Free energy of a lattice gas with plaquette interactions

Each site of the infinite square lattice is empty (0) or occupied (1). Every 2×2 block has Boltzmann weight 1 with no particle or one particle; 2 with just a pair along y, just a diagonal pair or three particles; and is otherwise forbidden. Bound κ = lim Z^(1/N), where Z sums these weights on a rectangle of N sites with free boundaries. The free energy per site is −kT ln κ.

Bounds are rounded outwards (lower ones down, upper ones up), and the gaps between them come from the printed numbers.

Let λₙ and μₙ be the growth factors of Z per row on an open strip and on a cylinder, with rows of n sites along y. Building Z column by column instead uses a matrix S that is symmetric, because the weights are mirror symmetric. Rayleigh's principle for S, with half of a strip as trial vector, gives κ^(n−m) ≥ λₙ/λₘ for odd m < n, and tr Sⁿ gives κⁿ ≤ μₙ for even n (Calkin–Wilf).

Each growth factor is the top eigenvalue of a transfer matrix T. Rows equivalent under spatial symmetry form one class. Entry (i, j) sums the weights of all rows of class j that can follow one of class i. Rows that are forbidden, or that nothing can follow, are left out.

Strip of 1, on 0, 1: T = [1 1; 1 1], so λ₁ = 2.
Strip of 2, on 00, 01, 11: T = [1 2 2; 1 2 2; 2 4 0] has the characteristic factor x² − 3x − 12, so λ₂ = (3 + √57)/2 ≈ 5.2749.
Cylinder of 2, joined both ways round, on 00, 01, 11: T = [1 2 4; 1 4 4; 4 8 0] has the characteristic factor x³ − 5x² − 46x + 32, so μ₂ ≈ 9.4913.
Strip of 3, on 000, 001, 010, 011, 101, 111: T = [1 2 1 4 1 4; 1 1 2 6 0 4; 1 4 0 0 4 4; 2 6 0 4 4 0; 1 0 4 8 0 4; 4 8 4 0 4 0] maps (19, 20, 19, 22, 24, 26) to (294, 313, 299, 342, 375, 408), so 294/19 ≤ λ₃ ≤ 299/19. Numerically, λ₃ ≈ 15.619.
Cylinder of 3, on 000, 001, 011, 111: T = [1 3 6 8; 1 4 8 8; 2 8 16 0; 8 24 0 0] maps (32, 37, 43, 47) to (777, 900, 1048, 1144), so 777/32 ≤ μ₃ ≤ 1048/43. Numerically, μ₃ ≈ 24.344.
Strip of 4, on 0000, 0001, 0010, 0011, 0101, 0110, 0111, 1001, 1011, 1111: T = [1 2 2 4 2 2 8 1 4 8; 1 1 3 4 2 4 12 0 2 8; 1 3 2 4 4 0 4 2 8 8; 2 4 4 8 4 4 8 2 8 0; 1 2 4 4 8 0 8 0 8 8; 2 8 0 8 0 0 0 8 16 0; 4 12 4 8 8 0 0 8 8 0; 1 0 4 4 0 8 16 0 0 8; 2 2 8 8 8 8 8 0 8 0; 8 16 16 0 16 0 0 8 0 0] maps (34, 37, 36, 41, 43, 39, 46, 40, 48, 54) to (1540, 1665, 1633, 1848, 1944, 1780, 2100, 1822, 2166, 2448), so 1665/37 ≤ λ₄ ≤ 2100/46. Numerically, λ₄ ≈ 45.299.
Cylinder of 4, on 0000, 0001, 0011, 0101, 0111, 1111: T = [1 4 8 2 16 16; 1 5 8 4 20 16; 2 8 24 0 32 0; 1 8 0 16 32 16; 4 20 32 16 16 0; 16 64 0 32 0 0] maps (23, 26, 28, 36, 36, 43) to (1687, 1929, 2078, 2647, 2660, 3184), so 1687/23 ≤ μ₄ ≤ 2078/28. Numerically, μ₄ ≈ 73.947.

Each eigenvalue lies between a Rayleigh quotient and the largest ratio (Tv)ᵢ/vᵢ of a positive vector (Collatz–Wielandt), and what follows uses those enclosures unrounded, or the exact values. The table skips some odd n, takes the best m, and gives the least gap so far in ln κ over the estimated entropy, Δ ≈ 0.443 per site.
n | m | κ ≥ | κ ≤ | gap/Δ | time
2 | 1 | 2.6374 | 3.0808 | 35% | <0.01 s
3 | 1 | 2.7945 | – | 22% | <0.01 s
4 | 3 | 2.9003 | 2.9325 | 2.5% | <0.01 s
5 | 3 | 2.9157 | – | 1.3% | <0.01 s
6 | 5 | 2.9221 | 2.9254 | 0.25% | <0.01 s
8 | 7 | 2.92448 | 2.92483 | 0.027% | <0.01 s
10 | 9 | 2.924746 | 2.924787 | 0.0032% | 0.01 s
12 | 11 | 2.9247780 | 2.9247827 | 0.00036% | 0.02 s
14 | 13 | 2.92478180 | 2.92478235 | 4.2×10⁻⁵% | 0.1 s
16 | 15 | 2.924782251 | 2.924782316 | 5.0×10⁻⁶% | 0.5 s

Parity matters here: λ₃/λ₂ = 2.961 exceeds κ and μ₃^(1/3) = 2.898 is below κ. The trial vector may also weight the states 0, 1 along each side of the strip: (4, 5) lifts √(λ₃/λ₁) from 2.7945 to 2.8157. Strips and cylinders with rows along x give 2.9245 ≤ κ ≤ 2.9259 up to n = 10.

Altogether 1.073220033 ≤ ln κ ≤ 1.073220057. With all weights raised to the powers 1 ∓ 0.0005, μ₁₆ gives κ ≤ 2.923860639 and κ ≤ 2.925704366. As ln κ is convex in that power, chords to κ ≥ 2.924782251 bound its slope, the mean log weight per site: 0.63030 ≤ ⟨ln w⟩ ≤ 0.63046. So the entropy has 0.44276 ≤ ln κ − ⟨ln w⟩ ≤ 0.44293.